Sums of squares for a spin-½ chain of period two with XZZ, YYZ, XX and X terms

Each cell n ∈ ℤ has two spins ½, with Pauli matrices (Xₙ, Yₙ, Zₙ) and (X′ₙ, Y′ₙ, Z′ₙ), and

H = Σₙ [XₙZ′ₙZₙ₊₁ + 0.5 (YₙY′ₙZₙ₊₁ + Xₙ) + 0.25 XₙX′ₙ].

Bound the ground-state energy per cell, e, by writing H as a constant plus squares.

Bounds are rounded outwards (lower ones down, upper ones up), but values after ≈ are rounded to the nearest. Gaps come from the printed numbers, unless stated otherwise.

Term by term, e ≥ −2.25. Anticommuting terms do better, with a term shared among its translates where that helps: (0.25Y₁Y′₁Z₂ + 0.25Y₂Y′₂Z₃ + 0.5X₂)² = 0.375 and (0.5X₁Z′₁Z₂ + 0.5X₂Z′₂Z₃ + 0.25X₂X′₂)² = 0.5625, so e ≥ −√0.375 − 0.75 ≥ −1.363.

A square A†A has a nonnegative mean, and a Pauli string's lies in [−1, 1]. Write ≃ for equality once summed over translates.
A = 5 + 3X₂ + 3X₁Z′₁Z₂ + 3Y₂Y′₂Z₃ has A†A = 52 + 30X₂ + 30X₁Z′₁Z₂ + 30Y₂Y′₂Z₃ ≃ 52 + 30X₁ + 30X₁Z′₁Z₂ + 30Y₁Y′₁Z₂.
B = 5 + 3X₂X′₂ + 3X₁Z′₁Z₂ + 3X₂Z′₂Z₃ has B†B = 52 + 30X₂X′₂ + 30X₁Z′₁Z₂ + 30X₂Z′₂Z₃ ≃ 52 + 30X₁X′₁ + 60X₁Z′₁Z₂.
The summand of H is then ≃ (1/60) A†A + (1/120) B†B − 13/10, so e ≥ −13/10 ≈ −1.3000.

Matrix-product states of bond dimension χ give e ≤ −1.187 (χ = 2) and −1.200 (χ = 4 to 32). From its unrounded means, the best has ⟨A†A⟩ = 3.83 and ⟨B†B⟩ = 4.2. With their weights these contribute 0.064 + 0.035 = 0.099, which up to rounding is its excess over −13/10. The best product state found has −0.922, which puts the correlation energy at about 0.278. Gaps to −1.200 below are fractions of that.

A semidefinite program finds the best squares built from all strings, of limited length, in a window of sites (ordered 1, 1′, 2, …), with leftover terms of H bounded by their size:

most factors | most sites spanned | window | strings | e ≥ | gap | time
1 | 1 | 4 | 13 | −2.25 | 378% | 0.01 s
1 | 1 | 12 | 37 | −2.25 | 378% | 0.03 s
2 | 2 | 4 | 40 | −1.578 | 136% | 0.04 s
2 | 2 | 10 | 112 | −1.514 | 113% | 0.7 s
2 | 3 | 6 | 100 | −1.514 | 113% | 0.4 s
3 | 3 | 4 | 112 | −1.578 | 136% | 0.2 s
3 | 3 | 6 | 208 | −1.226 | 9.4% | 3 s
2 | 3 | 10 | 184 | −1.514 | 113% | 4 s

So −1.226 ≤ e ≤ −1.200. The lower bound comes from the row (3, 3, 6), by a separate certificate that is not printed. The row (2, 3, 6) falls from −1.514 to −1.529 when the squares may not use Yₙ anywhere, −1.528 without XₙZ′ₙ, −1.528 without Zₙ and −1.522 without Y′ₙZₙ₊₁. Dropping Y′ₙX′ₙ₊₁, YₙY′ₙ, YₙZ′ₙ or XₙY′ₙ alone widens its unrounded gap by under 1%. Other strings, which it uses no more than these, were not tested.

uncertified mean | best row's optimum | trial state
XₙZ′ₙZₙ₊₁ | −0.600 | −0.547
YₙY′ₙZₙ₊₁ | −0.479 | −0.399
XₙX′ₙ | −0.402 | −0.498
Xₙ | −0.571 | −0.660